A lower bound worked in full for sulfur dichloride (SCl₂), (4e, 4o)

The model geometry is C2v, with these bond lengths in Å: each S–Cl 2.04. Angle: Cl1–S–Cl2 104°. H is the Coulomb Hamiltonian of 4 electrons in the 4 natural orbitals of a ¹A₁ CASSCF/cc-pVDZ solution, with 23 inner orbitals (10 a₁, 2 a₂, 4 b₁, 7 b₂) kept full.

Orbitals (C2v labels; main atomic weights):
1 (b₂): σ(S–Cl); Cl 3p 65%, S 3p 33%
2 (a₁): σ(S–Cl); Cl 3p 54%, S 3p 43%
3 (a₁): σ*(S–Cl); Cl 3p 43%, S 3p 41%
4 (b₂): σ*(S–Cl); S 3p 52%, Cl 3p 36%

With E_pq = Σ_σ a†_pσ a_qσ, and leaving out the constant energy of the nuclei and inner orbitals, H = Σ h_pq E_pq + ½ Σ (pq|rs)(E_pq E_rs − δ_qr E_ps). The integrals below, rounded to whole millihartrees (mEh), define this finite model, whose lower bounds say nothing about the continuum. Those not related to them by permutation symmetry are zero.
h₁₁ = −1594, h₂₂ = −1583, h₃₃ = −1219, h₄₄ = −1137, h₁₄ = −107, h₂₃ = −115
(11|11) = 370, (22|22) = 367, (33|33) = 413, (44|44) = 409, (11|22) = 356, (11|33) = 367, (11|44) = 375, (22|33) = 382, (22|44) = 362, (33|44) = 384
(12|12) = 100, (13|13) = 53, (14|14) = 85, (23|23) = 90, (24|24) = 40, (34|34) = 76
(11|14) = 24, (11|23) = 15, (12|13) = −50, (12|24) = −38, (12|34) = 83, (13|24) = 45, (13|34) = −42, (14|22) = 25, (14|23) = 74, (14|33) = 33, (14|44) = 56, (22|23) = 39, (23|33) = 53, (23|44) = 41, (24|34) = −33

Enclose its lowest singlet energy E by a trial state and a certificate short enough to check.

Energy bounds are rounded outwards (lower ones down, upper ones up), and floors on eigenvalues and the certificate's constant are rounded down. Gaps come from the printed energies.

The determinant Φ with occupations |2200⟩ has E₀ = 2h₁₁ + 2h₂₂ + (11|11) + (22|22) + 4(11|22) − 2(12|12) = −4393. These orthogonal functions have its spin:
E₃₂E₄₁Φ, with squared norm 4 and coupling to Φ −2(13|24) + 4(14|23) = 206
E₃₂²Φ/2, with coupling to Φ (23|23) = 90, lies −2h₂₂ + 2h₃₃ − (22|22) + (33|33) − 4(11|22) + 4(11|33) + 2(12|12) − 2(13|13) = 912 above it
E₄₁²Φ/2, with coupling to Φ (14|14) = 85
E₃₁²Φ/2, with coupling to Φ (13|13) = 53
E₄₂²Φ/2, with coupling to Φ (24|24) = 40
On Φ and these, H − E₀ has the lower triangle [0; 206, 4506; 90, 130, 912; 85, 130, 0, 1097; 53, −256, 100, 76, 917; 40, −256, 76, 100, 0, 1040]. The coefficients 1, −0.05, −0.08, −0.06, −0.05, −0.04 give E ≤ −4393 − 26.9541/1.0241 ≤ −4419.31. Full CI, which is numerically exact, gives E ≤ −4429.228, so the correlation energy E₀ − E is 36.228 mEh.

On 4 electrons, H is a sum over pairs of K = (h + h′)/3 + v, where h and h′ act on the pair's two electrons and v is their repulsion. A singlet has on average 3 singlet and 3 triplet pairs. Each costs at least K's lowest eigenvalue for its spin (the D condition). The normalized pair 11 has 2×(−1594)/3 + 370 = −692.7, and 12 has (−1594 − 1583)/3 + 356 ± 100. Here are K's blocks, as rounded lower triangles, each with a floor on its eigenvalues that was proved by exact elimination.
Singlet 11, 14, 22, 23, 33, 44: [−692.7; −16.5, −450.3; 100.0, −53.7, −688.3; −70.7, 128.0, 0.9, −462.0; 53.0, −59.4, 90.0, 20.7, −399.7; 85.0, 28.8, 40.0, −46.7, 76.0, −349.0] ≥ −806.3
Singlet 12, 13, 24, 34: [−603.0; −73.3, −517.7; −48.7, 157.0, −504.7; 119.0, −44.7, −30.3, −325.3] ≥ −679.9
Triplet 12, 13, 24, 34: [−803.0; 26.7, −623.7; −27.3, 9.0, −584.7; −29.0, −39.3, 35.7, −477.3] ≥ −811.5
Triplet 14, 23: [−620.3; 38.0, −642.0] ≥ −670.7
So E ≥ −3×806.3 − 3×811.5 = −4853.4, a gap of 1171% of the correlation energy.

Holes give the Q condition. The full shell has the Fock elements F₁₁ = −1594 + 370 + 2×356 − 100 + 2×367 − 53 + 2×375 − 85 = 734, F₂₂ = −1583 + 367 + 2×356 − 100 + 2×382 − 90 + 2×362 − 40 = 754, F₃₃ = −1219 + 413 + 2×367 − 53 + 2×382 − 90 + 2×384 − 76 = 1241, F₄₄ = −1137 + 409 + 2×375 − 85 + 2×362 − 40 + 2×384 − 76 = 1313, F₁₄ = 169 and F₂₃ = 172, and the energy tr(h + F) = −1491. Its 4 holes have −F for h and the same repulsion, and form 3 singlet and 3 triplet pairs.
Singlet 11, 14, 22, 23, 33, 44: [−119.3; −45.7, −222.3; 100.0, −53.7, −135.7; −70.7, 128.0, −25.9, −193.0; 53.0, −59.4, 90.0, −6.1, −414.3; 85.0, −0.5, 40.0, −46.7, 76.0, −466.3] ≥ −536.8
Singlet 12, 13, 24, 34: [−40.0; −92.3, −238.3; −69.3, 157.0, −287.0; 119.0, −65.3, −49.3, −391.3] ≥ −435.4
Triplet 12, 13, 24, 34: [−240.0; 7.7, −344.3; −6.7, 9.0, −367.0; −29.0, −18.7, 16.7, −543.3] ≥ −549.2
Triplet 14, 23: [−392.3; 38.0, −373.0] ≥ −421.9
So E ≥ −1491 − 3×536.8 − 3×549.2 = −4749.0, a gap of 883%.

Subtracting squares first does better. Let γ_pq = ⟨E_pq⟩ and Γ_pq,rs = Σ_στ ⟨a†_pσ a†_qτ a_sτ a_rσ⟩ = Γ_qp,sr = Γ_rs,pq in a real state, so that ⟨H⟩ = Σ h_pq γ_pq + ½ Σ (pr|qs) Γ_pq,rs. ‖B‖² is ⟨B†B⟩ summed over any spin components, and P†_pq = a†_p↑a†_q↓ + a†_q↑a†_p↓ (one term if p = q).
s₁ = ‖P†₁₂ − 0.42P†₁₃ − 0.29P†₂₄ + 0.14P†₃₄‖² = 2.5602 − 1.1764γ₁₁ − 1.0841γ₂₂ − 0.196γ₃₃ − 0.1037γ₄₄ + 0.6976γ₁₄ + 0.9212γ₂₃ + Γ₁₂,₁₂ + Γ₁₂,₂₁ + 0.1764Γ₁₃,₁₃ + 0.1764Γ₁₃,₃₁ + 0.0841Γ₂₄,₂₄ + 0.0841Γ₂₄,₄₂ + 0.0196Γ₃₄,₃₄ + 0.0196Γ₃₄,₄₃ − 0.84Γ₁₂,₁₃ − 0.58Γ₁₂,₂₄ − 0.84Γ₁₂,₃₁ + 0.28Γ₁₂,₃₄ − 0.58Γ₁₂,₄₂ + 0.28Γ₁₂,₄₃ + 0.2436Γ₁₃,₂₄ − 0.1176Γ₁₃,₃₄ + 0.2436Γ₁₃,₄₂ − 0.1176Γ₁₃,₄₃ − 0.0812Γ₂₄,₃₄ − 0.0812Γ₂₄,₄₃
s₂ = ‖P†₁₁ + 0.94P†₂₂ + 0.17P†₃₃ + 0.13P†₄₄‖² = 1.9294 − γ₁₁ − 0.8836γ₂₂ − 0.0289γ₃₃ − 0.0169γ₄₄ + 0.5Γ₁₁,₁₁ + 0.4418Γ₂₂,₂₂ + 0.01445Γ₃₃,₃₃ + 0.00845Γ₄₄,₄₄ + 0.94Γ₁₁,₂₂ + 0.17Γ₁₁,₃₃ + 0.13Γ₁₁,₄₄ + 0.1598Γ₂₂,₃₃ + 0.1222Γ₂₂,₄₄ + 0.0221Γ₃₃,₄₄
s₃ = ‖P†₂₂ − 0.57P†₁₄ − 0.38P†₂₃ + 0.13P†₃₃‖² = 1.9555 − 0.3249γ₁₁ − 1.1444γ₂₂ − 0.1613γ₃₃ − 0.3249γ₄₄ + 0.8588γ₂₃ + 0.3249Γ₁₄,₁₄ + 0.3249Γ₁₄,₄₁ + 0.5Γ₂₂,₂₂ + 0.1444Γ₂₃,₂₃ + 0.1444Γ₂₃,₃₂ + 0.00845Γ₃₃,₃₃ − 1.14Γ₁₄,₂₂ + 0.4332Γ₁₄,₂₃ + 0.4332Γ₁₄,₃₂ − 0.1482Γ₁₄,₃₃ − 0.76Γ₂₂,₂₃ + 0.13Γ₂₂,₃₃ − 0.0988Γ₂₃,₃₃
s₄ = ‖P†₁₁ − 0.58P†₂₃ − 0.46P†₁₄ + 0.1P†₄₄‖² = 2.106 − 1.2116γ₁₁ − 0.3364γ₂₂ − 0.3364γ₃₃ − 0.2216γ₄₄ + 1.012γ₁₄ + 0.5Γ₁₁,₁₁ + 0.2116Γ₁₄,₁₄ + 0.2116Γ₁₄,₄₁ + 0.3364Γ₂₃,₂₃ + 0.3364Γ₂₃,₃₂ + 0.005Γ₄₄,₄₄ − 0.92Γ₁₁,₁₄ − 1.16Γ₁₁,₂₃ + 0.1Γ₁₁,₄₄ + 0.5336Γ₁₄,₂₃ + 0.5336Γ₁₄,₃₂ − 0.092Γ₁₄,₄₄ − 0.116Γ₂₃,₄₄
s₅ = ‖E₁₄ + 0.97E₂₃ + 0.2E₃₂ + 0.18E₄₁‖² = 0.0324γ₁₁ + 0.04γ₂₂ + 0.9409γ₃₃ + γ₄₄ + 1.0324Γ₁₄,₄₁ + 0.9809Γ₂₃,₃₂ + 0.36Γ₁₁,₄₄ + 0.7492Γ₁₂,₄₃ + 2.012Γ₁₃,₄₂ + 0.388Γ₂₂,₃₃
s₆ = ‖E₁₃ + 0.89E₂₄ + 0.1E₃₁ + 0.08E₄₂‖² = 0.01γ₁₁ + 0.0064γ₂₂ + γ₃₃ + 0.7921γ₄₄ + 1.01Γ₁₃,₃₁ + 0.7985Γ₂₄,₄₂ + 0.2Γ₁₁,₃₃ + 0.338Γ₁₂,₃₄ + 1.796Γ₁₄,₃₂ + 0.1424Γ₂₂,₄₄
s₇ = ‖P†₁₃ + 0.39P†₁₂ − 0.09P†₂₄ + 0.04P†₃₄‖² = 2.3236 − 1.1521γ₁₁ − 0.1602γ₂₂ − 1.0016γ₃₃ − 0.0097γ₄₄ − 0.0098γ₁₄ − 0.7728γ₂₃ + 0.1521Γ₁₂,₁₂ + 0.1521Γ₁₂,₂₁ + Γ₁₃,₁₃ + Γ₁₃,₃₁ + 0.0081Γ₂₄,₂₄ + 0.0081Γ₂₄,₄₂ + 0.0016Γ₃₄,₃₄ + 0.0016Γ₃₄,₄₃ + 0.78Γ₁₂,₁₃ − 0.0702Γ₁₂,₂₄ + 0.78Γ₁₂,₃₁ + 0.0312Γ₁₂,₃₄ − 0.0702Γ₁₂,₄₂ + 0.0312Γ₁₂,₄₃ − 0.18Γ₁₃,₂₄ + 0.08Γ₁₃,₃₄ − 0.18Γ₁₃,₄₂ + 0.08Γ₁₃,₄₃ − 0.0072Γ₂₄,₃₄ − 0.0072Γ₂₄,₄₃
s₈ = ‖E₂₄ − 0.68E₃₄‖² = 1.4624γ₄₄ + Γ₂₄,₄₂ + 0.4624Γ₃₄,₄₃ − 1.36Γ₂₄,₄₃
s₉ = ‖P†₂₃ − 0.75P†₁₄ − 0.04P†₂₂ − 0.03P†₃₃‖² = 3.1275 − 0.5625γ₁₁ − 1.0016γ₂₂ − 1.0009γ₃₃ − 0.5625γ₄₄ + 0.14γ₂₃ + 0.5625Γ₁₄,₁₄ + 0.5625Γ₁₄,₄₁ + 0.0008Γ₂₂,₂₂ + Γ₂₃,₂₃ + Γ₂₃,₃₂ + 0.00045Γ₃₃,₃₃ + 0.06Γ₁₄,₂₂ − 1.5Γ₁₄,₂₃ − 1.5Γ₁₄,₃₂ + 0.045Γ₁₄,₃₃ − 0.08Γ₂₂,₂₃ + 0.0012Γ₂₂,₃₃ − 0.06Γ₂₃,₃₃

In ⟨H⟩ − 125s₁ − 103.3s₂ − 60s₃ − 80s₄ − 118s₅ − 90.1s₆ − 16s₇ − 29.3s₈ − 14s₉, these coefficients change:
constant: −2.5602×125 − 1.9294×103.3 − 1.9555×60 − 2.106×80 − 2.3236×16 − 3.1275×14 ≥ −886.11
γ₁₁: −1594 + 1.1764×125 + 103.3 + 0.3249×60 + 1.2116×80 − 0.0324×118 − 0.01×90.1 + 1.1521×16 + 0.5625×14 ≈ −1205.64
γ₂₂: −1583 + 1.0841×125 + 0.8836×103.3 + 1.1444×60 + 0.3364×80 − 0.04×118 − 0.0064×90.1 + 0.1602×16 + 1.0016×14 ≈ −1249.35
γ₃₃: −1219 + 0.196×125 + 0.0289×103.3 + 0.1613×60 + 0.3364×80 − 0.9409×118 − 90.1 + 1.0016×16 + 1.0009×14 ≈ −1326.01
γ₄₄: −1137 + 0.1037×125 + 0.0169×103.3 + 0.3249×60 + 0.2216×80 − 118 − 0.7921×90.1 + 0.0097×16 − 1.4624×29.3 + 0.5625×14 ≈ −1309.26
γ₁₄: −214 − 0.6976×125 − 1.012×80 + 0.0098×16 ≈ −382
γ₂₃: −230 − 0.9212×125 − 0.8588×60 + 0.7728×16 − 0.14×14 ≈ −386.27
Γ₁₁,₁₁: 185 − 0.5×103.3 − 0.5×80 = 93.35
Γ₁₂,₁₂: 356 − 125 − 0.1521×16 ≈ 228.57
Γ₁₂,₂₁: 100 − 125 − 0.1521×16 ≈ −27.43
Γ₁₃,₁₃: 367 − 0.1764×125 − 16 = 328.95
Γ₁₃,₃₁: 53 − 0.1764×125 − 1.01×90.1 − 16 ≈ −76.05
Γ₁₄,₁₄: 375 − 0.3249×60 − 0.2116×80 − 0.5625×14 ≈ 330.7
Γ₁₄,₄₁: 85 − 0.3249×60 − 0.2116×80 − 1.0324×118 − 0.5625×14 ≈ −81.12
Γ₂₂,₂₂: 183.5 − 0.4418×103.3 − 0.5×60 − 0.0008×14 ≈ 107.85
Γ₂₃,₂₃: 382 − 0.1444×60 − 0.3364×80 − 14 ≈ 332.42
Γ₂₃,₃₂: 90 − 0.1444×60 − 0.3364×80 − 0.9809×118 − 14 ≈ −75.32
Γ₂₄,₂₄: 362 − 0.0841×125 − 0.0081×16 ≈ 351.36
Γ₂₄,₄₂: 40 − 0.0841×125 − 0.7985×90.1 − 0.0081×16 − 29.3 ≈ −71.89
Γ₃₃,₃₃: 206.5 − 0.01445×103.3 − 0.00845×60 − 0.00045×14 ≈ 204.49
Γ₃₄,₃₄: 384 − 0.0196×125 − 0.0016×16 ≈ 381.52
Γ₃₄,₄₃: 76 − 0.0196×125 − 0.0016×16 − 0.4624×29.3 ≈ 59.98
Γ₄₄,₄₄: 204.5 − 0.00845×103.3 − 0.005×80 ≈ 203.23
Γ₁₁,₁₄: 48 + 0.92×80 = 121.6
Γ₁₁,₂₂: 100 − 0.94×103.3 ≈ 2.9
Γ₁₁,₂₃: −100 + 1.16×80 = −7.2
Γ₁₁,₃₃: 53 − 0.17×103.3 − 0.2×90.1 ≈ 17.42
Γ₁₁,₄₄: 85 − 0.13×103.3 − 0.1×80 − 0.36×118 ≈ 21.09
Γ₁₂,₁₃: 30 + 0.84×125 − 0.78×16 = 122.52
Γ₁₂,₂₄: −76 + 0.58×125 + 0.0702×16 ≈ −2.38
Γ₁₂,₃₁: −100 + 0.84×125 − 0.78×16 = −7.48
Γ₁₂,₃₄: 90 − 0.28×125 − 0.338×90.1 − 0.0312×16 ≈ 24.05
Γ₁₂,₄₂: 50 + 0.58×125 + 0.0702×16 ≈ 123.62
Γ₁₂,₄₃: 148 − 0.28×125 − 0.7492×118 − 0.0312×16 ≈ 24.1
Γ₁₃,₂₄: 166 − 0.2436×125 + 0.18×16 = 138.43
Γ₁₃,₃₄: −84 + 0.1176×125 − 0.08×16 = −70.58
Γ₁₃,₄₂: 148 − 0.2436×125 − 2.012×118 + 0.18×16 ≈ −116.99
Γ₁₃,₄₃: 66 + 0.1176×125 − 0.08×16 = 79.42
Γ₁₄,₂₂: −76 + 1.14×60 − 0.06×14 = −8.44
Γ₁₄,₂₃: 166 − 0.4332×60 − 0.5336×80 + 1.5×14 = 118.32
Γ₁₄,₃₂: 90 − 0.4332×60 − 0.5336×80 − 1.796×90.1 + 1.5×14 ≈ −119.5
Γ₁₄,₃₃: −84 + 0.1482×60 − 0.045×14 ≈ −75.74
Γ₁₄,₄₄: 112 + 0.092×80 = 119.36
Γ₂₂,₂₃: 78 + 0.76×60 + 0.08×14 = 124.72
Γ₂₂,₃₃: 90 − 0.1598×103.3 − 0.13×60 − 0.388×118 − 0.0012×14 ≈ 19.89
Γ₂₂,₄₄: 40 − 0.1222×103.3 − 0.1424×90.1 ≈ 14.55
Γ₂₃,₃₃: 106 + 0.0988×60 + 0.06×14 ≈ 112.77
Γ₂₃,₄₄: −66 + 0.116×80 = −56.72
Γ₂₄,₃₄: 82 + 0.0812×125 + 0.0072×16 ≈ 92.27
Γ₂₄,₄₃: −66 + 0.0812×125 + 0.0072×16 + 1.36×29.3 ≈ −15.89
Γ₃₃,₄₄: 76 − 0.0221×103.3 ≈ 73.72
Sharing each, unrounded, among its equal moments gives new integrals, and a new K.
Singlet 11, 14, 22, 23, 33, 44: [−617.06; −4.05, −588.72; 2.90, −5.97, −617.20; −5.09, −0.59, −2.86, −601.35; 17.42, −53.55, 19.89, −11.31, −475.02; 21.09, −5.64, 14.55, −40.11, 73.72, −466.38] ≥ −620.45
Singlet 12, 13, 24, 34: [−617.20; −6.86, −590.99; −3.04, 10.72, −573.40; 24.07, −59.25, −26.19, −436.92] ≥ −620.44
Triplet 12, 13, 24, 34: [−562.33; 0.62, −438.88; 0.67, 127.71, −429.62; −0.02, −11.33, −10.30, −556.87] ≥ −562.34
Triplet 14, 23: [−426.48; 118.91, −450.71] ≥ −558.13
So E ≥ −886.11 − 3×620.45 − 3×562.34 = −4434.48, a gap of 14%, and with the short trial state −4434.48 ≤ E ≤ −4419.31.

What each square buys, with the weights optimized afresh each time:
square | E ≥ with those up to it | E ≥ with all but it
s₁ | −4656 | −4680
s₂ | −4506.8 | −4619.9
s₃ | −4492.1 | −4461.9
s₄ | −4473.8 | −4475.0
s₅ | −4444.0 | −4472.5
s₆ | −4440.9 | −4442.2
s₇ | −4437.1 | −4440.4
s₈ | −4435.2 | −4437.0
s₉ | −4433.9 | −4435.2

A semidefinite program over all squares of aa, a†a† and a†a (DQG) certifies −4429.979 (a gap of 2.1%, in 0.02 s). Adding T1 and T2′, the sums of two squares of cubic operators whose three-electron terms cancel, gives −4429.233 (a gap of 0.014%, in 0.06 s).